Temple and Schur bounds for Cr₂Mn as a triangle

Sites 1, 3 are Cr³⁺ (s = 3/2); site 2 is Mn²⁺ (s = 5/2). H = Σ J Sᵢ·Sⱼ over 3 bonds (model values, cm⁻¹):
J = 10 on 1–3
J = 5 on 1–2
J = 4 on 2–3
Bound E(S), the lowest energy of total spin S, and find the ground state's spin.

Bounds are rounded outwards (lower ones down, upper ones up), and the squared elements w and the terms of Schur's sum are rounded up. Errors and differences come from the printed numbers.

With S(…) summing spins, H is H₀ = 10 S₁·S₃ + 4 S(1,3)·S₂ plus V = S₁·S₂. If S(1,3) has spin a, H₀ has Kambe's levels ε = 3 a(a+1) + 2 S(S+1) − 55. Also S₁·S₂ ≥ −(3/2)×(5/2 + 1) = −5.25.

By Weyl, a sector's nth level is at least its nth ε − 5.25; ρ is this bound for n = 2. Its first Kambe state has ⟨H⟩ = η ≥ E, where each bond of V adds J × projection factors × the dot product of the groups it joins. V's squared elements w to other states follow from 6j symbols, and only nonzero ones are listed. Temple gives E ≥ η − Σw/(ρ − η) if η < ρ. The Schur complement gives E ≥ L if L < ρ and Σ w/(ε − 5.25 − L) ≤ η − L.

S = 3/2, 3 multiplets: a = 1 at ε = −41.5, 2 at −29.5, 3 at −11.5.
  η = −41.5 + 1×(1/2)×(−7/2) = −43.25, and ρ = −34.75.
  To a = 2 at −29.5: w = 63/20 = 3.15
  Temple: E ≥ −43.25 − 3.15/8.5 ≥ −43.621.
  Schur: L = −43.606 works, as 3.15/8.856 ≤ 0.3557 ≤ 0.356.

S = 1/2, 2 multiplets: a = 2 at ε = −35.5, 3 at −17.5.
  η = −35.5 + 1×(1/2)×(−7) = −39, and ρ = −22.75.
  To a = 3 at −17.5: w = 7/16 = 0.4375
  Temple: E ≥ −39 − 0.4375/16.25 ≥ −39.027.
  Schur: L = −39.027 works, as 0.4375/16.277 ≤ 0.0269 ≤ 0.027.

S = 5/2, 4 multiplets: a = 0 at ε = −37.5, 1 at −31.5, 2 at −19.5, 3 at −1.5.
  η = −37.5 + 0 = −37.5, and ρ = −36.75.
  To a = 1 at −31.5: w = 175/16 < 10.94
  Temple: E ≥ −37.5 − 10.94/0.75 ≥ −52.087, worse than Weyl's −42.75.
  Schur: L = −40.454 works, as 10.94/3.704 ≤ 2.9536 ≤ 2.954.

Diagonalization certifies −43.53068 ≤ E(3/2) ≤ −43.53067. Errors from that upper end, relative to η − E ≈ −43.25 + 43.53067 = 0.28067, with Schur and Ritz keeping the lowest Kambe states exactly:
  Weyl: ≥ −46.75 (1147%)
  Temple: ≥ −43.621 (32%)
  1 state: ≥ −43.606 (27%), ≤ −43.25 (100%)
  2 states: ≥ −43.53073 (0.021%), ≤ −43.5292 (0.52%)

For other spins Weyl gives E(7/2) ≥ −22.75 from a = 1, E(9/2) ≥ 7.25 from a = 2, E(11/2) ≥ 47.25 from a = 3. So S = 3/2 is lowest, by between −40.454 + 43.53067 = 3.07667 and −39 + 43.53068 = 4.53068 cm⁻¹.